Magnetization steps of spins 1 on a ring of 7 with one edge capped

All 8 sites have spin s = 1. H = Σ J Sᵢ·Sⱼ over 9 bonds:
J = 1 on 1–2, 1–7, 1–8, 2–3, 2–8, 3–4, 4–5, 5–6, 6–7
Bound the lowest energy E(S) of each total spin. With M the total Sᶻ, which M are provably the ground state's in H − hM?

Bounds on E(S) are rounded outwards (lower ones down, upper ones up), and the largest ε is rounded up. Gaps, steps and percentages come from the printed numbers.

The polarized state has E(8) = 9×1 = 9. A magnon Σ uᵢS⁻ᵢ lowers this by ε if εuᵢ = Σⱼ J sⱼ(uᵢ − uⱼ). Here Σⱼ J sⱼ is 3 on {1,2} and 2 on {3…8}, which leads to ε(ε − 2)(ε − 4)(ε² − 4ε + 2)(ε³ − 8ε² + 18ε − 10) = 0. The largest ε is the top root of ε³ − 8ε² + 18ε − 10, just under 4.4812. With each spin split into 2s spins 1/2, magnons are bosons whose hard cores and SᶻSᶻ repulsion (J > 0) only raise the energy, so E(8 − k) ≥ 9 − 4.4812k, and ε is the saturation field.

For S = 5, split H − 4M into solvable pieces, whose minima add up to a lower bound. S(A) sums the spins on the sites A, and a ⊗ b → c gives the sizes of two spins and of their sum. M′ is a piece's own M:
  S₁·S₇ − 2M′ is least at 1 ⊗ 1 → 1: −1 − 2×1 = −3; likewise S₂·S₃
  S₃·S₄ − 2M′ is least at 1 ⊗ 1 → 1: −1 − 2×1 = −3; likewise S₆·S₇
  S₄·S₅ − 2M′ is least at 1 ⊗ 1 → 1: −1 − 2×1 = −3; likewise S₅·S₆
  0.5 S(1,2,8)² − 2M′ is least at spin 1: 0.5×2 − 2×1 = −1
The pieces' fields total 2×2 = 4 on 1…7; 2 on 8. The field missing on single spins costs at most 2×1 = 2. Subtract the squares' s(s+1) terms, 3. The sum is −2×3 − 2×3 − 2×3 − 1 − 2 − 3 = −24, so at M = S, E(S) ≥ −24 + 4S.

A moment bound minimizes ⟨H⟩ requiring only ⟨O†O⟩ ≥ 0 for spin polynomials O of a given degree (at degree 3, scalars and vectors on connected sites), and that S² acts as S(S+1) in the moments used. From degree 2 it also uses two facts about a sector's lowest state: ⟨[H, Sᵢ·Sⱼ×Sₖ]⟩ = 0, and ⟨[O, [H, O]]⟩ ≥ 0 for O = Σ c Sᵢ·Sⱼ. At S = 5 the sizes are 16 (<0.1 s), 230 (0.1 s) and 622 (0.4 s) moments. Certified bounds on E(S), with the pieces retuned for each S:
S | multiplets | magnons ≥ | pieces ≥ | degree 1 ≥ | degree 2 ≥ | degree 3 ≥ | trial ≤
7 | 7 | 4.518 | 4.000 | −0.750 | 4.395 | 4.518 | 4.519
6 | 28 | 0.037 | 0.000 | −4.273 | 0.466 | 0.682 | 0.856
5 | 76 | −4.444 | −4.000 | −7.264 | −2.886 | −2.682 | −2.444
4 | 154 | −8.925 | −7.500 | −9.728 | −5.663 | −5.467 | −5.139
3 | 238 | −13.406 | −10.000 | −11.675 | −7.861 | −7.682 | −7.404
2 | 280 | −17.888 | −12.000 | −13.119 | −9.451 | −9.291 | −9.074
1 | 232 | −22.369 | −12.000 | −14.072 | −10.443 | −10.285 | −10.146
0 | 91 | −26.850 | −12.000 | −14.128 | −10.817 | −10.715 | −10.690

Relative to the spectrum's width, about 9 + 10.69 = 19.69, the worst gaps to the trial energies are 82% for magnons (at S = 0), 15% for pieces (at S = 2), 27% for degree 1 (at S = 7), 2.7% for degree 2 (at S = 4) and 1.7% for degree 3 (at S = 4).

M = S is lowest wherever its trial energy − hS is below the lower bound − hS′ of every other spin S′. That proves these steps below saturation:
  M = 0 between h = 0 and −10.285 + 10.69 = 0.405
  M = 1 between h = −10.146 + 10.715 = 0.569 and −9.291 + 10.146 = 0.855
  M = 2 between h = −9.074 + 10.285 = 1.211 and −7.682 + 9.074 = 1.392
  M = 3 between h = −7.404 + 9.291 = 1.887 and −5.467 + 7.404 = 1.937
  M = 5 between h = −2.444 + 5.467 = 3.023 and 0.682 + 2.444 = 3.126
  M = 6 between h = 0.856 + 2.682 = 3.538 and 4.518 − 0.856 = 3.662
  M = 7 between h = 4.519 − 0.682 = 3.837 and 9 − 4.519 = 4.481
The widest of these, at 7/8 of the full M, spans 14% of the saturation field. The table leaves M = 4 undecided.